A correlation in the three-state Potts antiferromagnet in a field on the star (3.12.12) lattice

The infinite star (3.12.12) lattice has sites A to F in each cell (x,y). The bonds are A–B, A–C, A–F(0,−1), B–C, B–E(−1,0), C–D, D–E, D–F, E–F and their translates, where a bare letter means cell 0. Each site has a colour a, b or c. δᵢⱼ is 1 for equal colours, uᵢ is 1 for colour a, and both are otherwise 0. The Boltzmann weight has a factor (1/3)^δᵢⱼ for each bond and (4/3)^uᵢ for each site. Bound ⟨δᵢⱼ⟩ on sites B and E(−1,0), averaged over the lattice's symmetries, in any periodic Gibbs state.

Bounds are rounded outwards (lower ones down, upper ones up), and the gaps between them come from the printed numbers.

Averaging over lattice symmetries and exchanging b and c keeps a state Gibbs. In a Gibbs state any finite set of free sites has Boltzmann probabilities given its boundary (the Dobrushin–Lanford–Ruelle equations), but the boundary's distribution is unknown. So any quantity's average lies between its least and greatest conditional mean, and terms that average to zero by symmetry may be added to it first. The tables give these conditional means, with one boundary state for each distinct row of means, and in each ⟨X⟩ is the wanted average.

Let site 0 = A be free, with the boundary 1 = B, 2 = C, 3 = F(0,−1). Take X = δ₀₃, Y = (δ₀₁ + δ₀₂)/2 and V = δ₁₂. By symmetry ⟨Y⟩ = ⟨V⟩.
boundary | odds a:b:c | X | Y | V | X − (1/17)(Y − V) | X − (1/11)(Y − V)
aaa | 4:81:81 | 2/83 | 2/83 | 1 | 0.082 | 0.113
aab | 4:9:27 | 9/40 | 1/10 | 1 | 0.278 | 0.307
aba | 4:9:27 | 1/10 | 13/80 | 0 | 0.090 | 0.085
abb | 4:1:9 | 1/14 | 5/28 | 0 | 0.061 | 0.055
abc | 4:3:3 | 3/10 | 7/20 | 0 | 0.279 | 0.268
bba | 4:1:9 | 2/7 | 1/14 | 1 | 0.340 | 0.370
bbb | 36:1:27 | 1/64 | 1/64 | 1 | 0.074 | 0.105
bbc | 12:1:3 | 3/16 | 1/16 | 1 | 0.243 | 0.273
bca | 4:3:3 | 2/5 | 3/10 | 0 | 0.382 | 41/110
bcb | 12:1:3 | 1/16 | 1/8 | 0 | 15/272 | 0.051
X − (1/17)(Y − V) is least at bcb, so ⟨X⟩ ≥ 15/272. X − (1/11)(Y − V) is greatest at bca, so ⟨X⟩ ≤ 41/110.

Let sites 0 = A and 1 = B be free, with the boundary 2 = C, 3 = F(0,−1), 4 = E(−1,0). Take X = (δ₀₃ + δ₁₄)/2, Y = (δ₀₄ + δ₁₃)/2 and V = (δ₂₃ + δ₂₄)/2. By symmetry ⟨Y⟩ = ⟨V⟩.
boundary | X | Y | V | X − (1/19)(Y − V) | X − (5/31)(Y − V)
aaa | 83/893 | 83/893 | 1 | 0.141 | 0.239
aab | 65/526 | 0.427 | 1/2 | 0.127 | 0.135
abb | 63/278 | 63/278 | 0 | 0.215 | 0.190
abc | 45/314 | 189/314 | 0 | 333/2983 | 0.046
baa | 40/139 | 40/139 | 0 | 0.273 | 1040/4309
bab | 35/264 | 14/33 | 1/2 | 0.137 | 0.145
bac | 35/232 | 19/29 | 0 | 0.116 | 0.045
bbb | 8/125 | 8/125 | 1 | 0.113 | 0.215
bbc | 4/35 | 13/35 | 1/2 | 0.121 | 0.135
bcc | 2/9 | 2/9 | 0 | 0.211 | 0.186
X − (1/19)(Y − V) is least at abc, so ⟨X⟩ ≥ 333/2983. X − (5/31)(Y − V) is greatest at baa, so ⟨X⟩ ≤ 1040/4309.

Let sites 0 = E(−1,0), 1 = A and 2 = B be free, with the boundary 3 = D(−1,0), 4 = F(−1,0), 5 = C, 6 = F(0,−1). Take X = δ₀₂, Y = δ₀₁, V = (δ₀₅ + δ₂₃ + δ₂₄ + δ₂₆ + δ₅₆)/5 and W = δ₁₆. By symmetry ⟨Y⟩ = ⟨V⟩ and ⟨X⟩ = ⟨W⟩.
boundary | X | Y | V | W | X − (2/17)(Y − V) − (2/7)(X − W) | X − (1/5)(Y − V) + (1/9)(X − W)
aaaa | 0.165 | 0.504 | 0.394 | 0.077 | 0.127 | 0.153
aaab | 0.174 | 0.417 | 0.205 | 0.182 | 0.151 | 0.131
aaba | 0.099 | 0.412 | 0.477 | 0.198 | 0.135 | 0.101
aabb | 0.119 | 0.290 | 0.542 | 0.060 | 0.132 | 0.176
aabc | 118/895 | 229/895 | 133/358 | 0.189 | 0.162 | 0.149
abaa | 122/815 | 0.417 | 0.444 | 0.081 | 0.133 | 0.163
abab | 0.1384 | 0.4608 | 0.3066 | 0.1647 | 0.128 | 0.105
abac | 0.1669 | 0.3253 | 0.2579 | 0.1944 | 0.167 | 0.150
abba | 0.1451 | 319/679 | 121/388 | 139/679 | 0.144 | 0.107
abbb | 45/286 | 125/286 | 0.420 | 3/52 | 0.127 | 0.165
abbc | 5/29 | 79/232 | 0.2453 | 3/16 | 0.166 | 0.152
abca | 0.113 | 229/715 | 0.414 | 157/715 | 0.154 | 0.120
abcb | 7/64 | 85/256 | 0.398 | 87/512 | 0.134 | 0.116
abcc | 35/306 | 79/306 | 0.523 | 37/612 | 0.130 | 0.173
bbaa | 0.126 | 0.282 | 0.538 | 38/443 | 0.145 | 0.182
bbab | 0.1078 | 0.4229 | 0.4460 | 0.1625 | 0.1261 | 0.106
bbac | 0.133 | 0.297 | 0.370 | 0.190 | 0.158 | 0.141
bbba | 21/104 | 125/286 | 0.188 | 3/13 | 0.181 | 0.149
bbbb | 0.187 | 0.538 | 0.347 | 0.055 | 0.127 | 0.163
bbbc | 58/313 | 151/313 | 0.185 | 105/626 | 0.145 | 0.128
bbca | 0.165 | 85/302 | 7/20 | 37/151 | 0.196 | 0.170
bbcb | 14/115 | 53/115 | 0.425 | 7/46 | 0.1262 | 0.111
bbcc | 57/403 | 141/403 | 67/130 | 47/806 | 0.137 | 0.1838
bcaa | 0.117 | 0.230 | 0.539 | 0.088 | 0.145 | 0.182
bcab | 0.108 | 0.348 | 388/935 | 0.174 | 0.135 | 0.114
bcba | 193/928 | 79/232 | 0.2427 | 1/4 | 0.208 | 0.1837
bcbb | 55/313 | 151/313 | 259/626 | 35/626 | 0.133 | 0.175
bcbc | 14/89 | 47/89 | 259/890 | 27/178 | 0.128 | 0.111
X − (2/17)(Y − V) − (2/7)(X − W) is least at bbab, so ⟨X⟩ ≥ 0.1261. X − (1/5)(Y − V) + (1/9)(X − W) is greatest at bbcc, so ⟨X⟩ ≤ 0.1838.

Using every such identity gives a linear program for the boundary states' probabilities. Each row below adds one set of free sites, which replaces any that it contains. Gaps are relative to |⟨δᵢⱼ⟩ − 1/3|, the distance from random states, which is 0.188 at the last row's midpoint.
region added | unknowns | ⟨δᵢⱼ⟩ ≥ | ⟨δᵢⱼ⟩ ≤ | gap | time
each single site | 10 | 0.070 | 0.294 | 119% | <0.01 s
A, B | 10 | 0.119 | 0.211 | 49% | <0.01 s
F(0,−1), A | 27 | 0.122 | 0.211 | 47% | 0.01 s
A, B, C | 23 | 0.128 | 0.211 | 44% | 0.01 s
E(−1,0), A, B | 47 | 0.134 | 0.160 | 14% | 0.03 s
A, B, C, D | 25 | 0.134 | 0.154 | 11% | 0.01 s
D(−1,0), E(−1,0), A, B, C | 41 | 0.1421 | 0.1484 | 3.4% | 0.07 s
D(−1,0), E(−1,0), F(−1,0), A, B, C | 17 | 0.1422 | 0.1484 | 3.3% | 0.02 s
D(0,−1), E(0,−1), F(0,−1), A(1,−1), B(1,−1), A, B | 87 | 0.1424 | 0.1475 | 2.7% | 2 s

In row 7, the range is [0.1260, 0.1715] from one region and its own symmetries alone, [0.1311, 0.1570] with identities between single sites and [0.1421, 0.1484] with those between pairs. The largest shifts, in total variation, that each neighbour alone can cause in a site's distribution sum to as much as 3×13/28 ≈ 1.39, so Dobrushin's criterion does not apply. With the weight (1/3)^(δᵢⱼ) changed to w^(δᵢⱼ), row 7 gives [0.0543, 0.0758] at w = 1/8, [0.0877, 0.1017] at w = 1/5, [0.2014, 0.2036] at w = 1/2 and [0.2532, 0.2538] at w = 2/3.